10 + 4 unequal charges on the sphere S² with the inverse-cube repulsion 1/r³

14 classical particles lie on the unit sphere in ℝ³: 10 of kind A with charge q = 1 and 4 of kind B with charge q = 4. A pair at chord distance r has the energy qq′ times 1/r³. Enclose the lowest total energy E₀.

Bounds are rounded outwards (lower ones down, upper ones up). Unless stated otherwise, gaps come from the printed bounds.

With t = x·y = 1 − r²/2, two unit charges have f(t) = 1/(2 − 2t)^(3/2). The zonal polynomials of S² are P₁ = t, P₂ = (3t² − 1)/2, P₃ = (5t³ − 3t)/2, P₄ = (35t⁴ − 30t² + 3)/8, … By the addition theorem, Σ_ij z_i z_j P_k(t_ij) ≥ 0 for any weights z.

First take z = q. Then any h = Σ c_k P_k ≤ f with c₁, c₂, … ≥ 0 gives E₀ ≥ [676c₀ − 74h(1)]/2, as Σq = 26 and Σq² = 74. That is the Delsarte–Yudin problem for M = 338/37 ≈ 9.135 equal particles. If their low multipoles vanished, a particle's partners would have Σ t^j = M⟨t^j⟩ − 1, with the uniform average ⟨t^j⟩, that is −1, 2.045, −1, 0.827, −1, … The best h of degree m touches f at the nodes t of their Gauss or Radau rule, with weights w, and proves 37 Σ w f. The table uses the unrounded t and w.
m | t (w) | f(t) | lower bound
1 | −0.123 (8.14) | 0.2971 | 89.4
2 | −1 (1.91), 0.146 (6.22) | 0.1250, 0.4484 | 112.0
3 | −0.686 (3.47), 0.297 (4.66) | 0.1615, 0.5993 | 124.1
4 | −1 (0.12), −0.666 (3.4), 0.300 (4.61) | 0.1250, 0.1644, 0.6041 | 124.3

A single h touches f at the same t for all pairs, whatever their charges. Instead give pairs of the kinds a and b their own h_ab = c_ab + Σ G_k[a, b] P_k ≤ f. If the matrices G_k are positive semidefinite, each multipole term T_k = ½ Σ_ij q_i q_j G_k[a_i, a_j] P_k(t_ij) is nonnegative, and E is a constant plus Σ_pairs qq′(f − h_ab) + Σ T_k. A certificate of degree 4, checked in interval arithmetic, is
h_AA = 0.88839 + 1.7578 P₁ + 1.6896 P₂ + 1.185 P₃ + 0.4898 P₄
h_AB = 0.7326 + 1.1795 P₁ + 0.897 P₂ + 0.4479 P₃ + 0.1186 P₄
h_BB = 0.58069 + 0.7915 P₁ + 0.4763 P₂ + 0.1693 P₃ + 0.0288 P₄
The G_k pass an exact positivity test, with determinants 7.8×10⁻⁵, 0.00015, 6.1×10⁻⁶, 4.0×10⁻⁵. The constant is qq′c_ab for each pair, less ½q² Σ_k G_k[a, a] for each particle:
E₀ ≥ 45 × 0.88839 + 160 × 0.7326 + 96 × 0.58069 − 5 × 5.1222 − 32 × 1.4659 = 140.41999.

Semidefinite programs give the best certificates. The middle columns are the dual optimum's nearest shell with at least 0.05 partners, as t (partners), and are uncertified.
degree | A around A | A around B | B around B | lower bound | seconds
1 | 0.019 (9) | −0.097 (10) | −0.227 (3) | 90.6 | 0.08
2 | 0.344 (5.95) | 0.184 (8.45) | −0.017 (2.03) | 115.9 | 0.1
4 | 0.637 (3.41) | 0.399 (5.44) | 0.044 (1.87) | 140.44 | 0.2
5 | 0.659 (2.61) | 0.423 (5.83) | 0.037 (1.27) | 142.53 | 0.2
6 | 0.65 (2.51) | 0.446 (5.54) | 0.129 (0.8) | 143.54 | 0.3
10 | 0.644 (2.44) | 0.452 (5.64) | 0.137 (0.56) | 143.62 | 0.5
18 | 0.644 (2.45) | 0.452 (5.64) | 0.137 (0.56) | 143.62 | 0.7

The best of 800 numerical descents (point group C2) has its nearest pairs in these ranges (up to four in a row).
pairs | t (partners) | energy of all such pairs
A around A | 0.7 to 0.6 (3), 0.05 to −0.04 (1.4), −0.1 to −0.13 (1), −0.21 (0.4) | 32.726
A around B | 0.51 to 0.4 (4.5), −0.11 to −0.17 (1), −0.23 (0.5), −0.29 (0.5) | 82.554
B around B | 0.18 (1), 0.03 (0.5), −0.48 (1), −0.91 (0.5) | 29.443
So 143.62 ≤ E₀ ≤ 144.73. Relative to the upper bound, the gap is 14% with a single h of degree 4, and with matrices 37% at degree 1, 20% at 2, 3.0% at 4, 1.5% at 5, 0.82% at 6, 0.77% at 10 and 0.77% at 18.

From unrounded values, the last gap comes from T₁ (23%), f − h on BB pairs (19%), f − h on AB pairs (16%), f − h on AA pairs (11%) and other terms, each no larger (31% in all). In the degree-18 certificate, the top eigenvectors of G₁, G₂, …, times the charges, weight a B 2.51, 1.96, 1.34, 0.64, −0.18, −1.2 times as much as an A, against the charge ratio 4.